Torsional levels of 1,1,2-trifluoroethane

Let φ be the H–C–C–F dihedral angle of 1,1,2-trifluoroethane (SMILES FCC(F)F). In cm⁻¹, on 2π-periodic functions,

H = −(d/dφ)F(d/dφ) + V, F = 1.3 + 0.02 cos φ − 0.08 cos 2φ,
V = 883 − 459 cos φ − 190 cos 2φ + 705 cos 3φ.

V was fitted to MP2/def2-TZVPP energies along a relaxed scan (rms error 3 cm⁻¹), and F to the inverse reduced moment of inertia; the rounded numbers define H. Let E₀ < E₁ < … be the levels whose states are even in φ. Bound the ground level E₀ and the spacings above it, and find what they prove about the shape of 1,1,2-trifluoroethane. All claims are about this model, not about experiment.

Bounds, including derived ones, the tabulated min U and any figure marked "at least" or "at most", are rounded outwards (lower ones down, upper ones up). Percentages come from the printed numbers.

Between 0° and 180°, V peaks at 0° (939.0) and 121° (1912.8). The well at 53° has V = 0.907 and V″ = 6011.53, so its harmonic quantum is √(2·1.33469·6011.53) = 126.677 and its harmonic ground level 64.246. The well at 180° has V = 447.000 and V″ = 6646.00, so its harmonic quantum is √(2·1.20000·6646.00) = 126.295 and its harmonic ground level 510.148.

For any S(φ), Barta's inequality with exp S gives E₀ ≥ min U, where U = V − (FS′)′ − FS′². A cosine series S makes U a polynomial in cos φ, whose minimum is checked by Sturm's theorem.

S = 23.4 cos φ − 9.6 cos 2φ gives U ≈ 281.0 + 149.8 cos φ + 145.7 cos 2φ + 104.2 cos 3φ + 227.2 cos 4φ + 19.8 cos 5φ − 7.4 cos 6φ, with the minima 33.7 at 52° and 34.4 at 133°.

S = −3.764 cos φ + 5.179 cos 2φ − 6.4 cos 3φ gives a U with the minima 61.25 at 49°, 61.28 at 61° and 61.66 at 153°.

S = 19.495 cos φ − 9.386 cos 2φ − 0.537 cos 3φ − 1.446 cos 4φ gives a U with the minima 61.93 at 48°, 61.93 at 59° and 62.20 at 153°.

cosines in S | best min U found | distance to the upper bound 63.390329, relative to the zero-point energy 62.5 | time
1 | 0.9 | 100% | 50 ms
2 | 33.6 | 48% | 90 ms
3 | 61.2 | 3.5% | 100 ms
4 | 61.9 | 2.4% | 200 ms
6 | 63.25 | 0.22% | 300 ms
8 | 63.351 | 0.063% | 500 ms
12 | 63.3884 | 0.0031% | 1.0 s

Excited levels need another argument. Keep cos mφ for m ≤ M. Within the omitted waves H ≥ 1.2m², and only the first 3 of them couple back, so a finite matrix bounds every level from below. That floor passes E₄ only from m ≈ √(509.6/1.2) = 20.6. The upper ends are Ritz values, and the results after this table use M = 42. Rows that would repeat the one above are left out.

M | E₀ | E₄ | time
6 | [−199, 143] | [145, 1046] | 6 ms
12 | [−51, 69] | [257, 601] | 9 ms
18 | [63.24, 63.48] | [345, 510] | 10 ms
24 | [63.38973, 63.39073] | [485, 510] | 20 ms
30 | [63.390326, 63.390330] | [509.590773, 509.590799] | 20 ms
36 | [63.390328, 63.390329] | [509.590790, 509.590791] | 30 ms

In this table Barta's bound with 4 cosines is passed at M = 18. The lowest harmonic level, 64.246, is too high by at least 0.85.

With E₁ in [186.5478, 186.5479], the spacing E₁ − E₀ is 123.15 to 123.16. The same truncation works in the other sector, where the bounds are subtracted before rounding. Among sin mφ, the lowest level is at most 3×10⁻⁹ above E₀. E₀ is about 875.6 below the lowest peak, at 0°.

Which levels belong to the well at 180°? A Ritz vector's residual, over the certified distance to the neighbouring levels, bounds the error in any probability (Davis–Kahan), here by 3×10⁻⁵. The weights from 121° to 180°, with its symmetric images, are:

level | energy | weight
E₀ | [63.390328, 63.390329] | ≤ 0.001
E₁ | [186.5478, 186.5479] | ≤ 0.001
E₂ | [305.9983, 305.9984] | ≤ 0.001
E₃ | [421.4778, 421.4779] | ≤ 0.001
E₄ | [509.590790, 509.590791] | ≥ 0.999

So E₄ is the first of these levels to lie mostly in that range, and it is below the well's rim, 1912.8. That conformer of 1,1,2-trifluoroethane is 446.20 to 446.21 cm⁻¹ above the ground level. Against the well at 53°, the minima alone would say 446.09, and the harmonic levels 445.90.

Gaps and ratios use the printed bounds unless stated. Intermediate decimals and uncertified values are each rounded from full precision, but the harmonic levels and the differences between wells use the printed ones.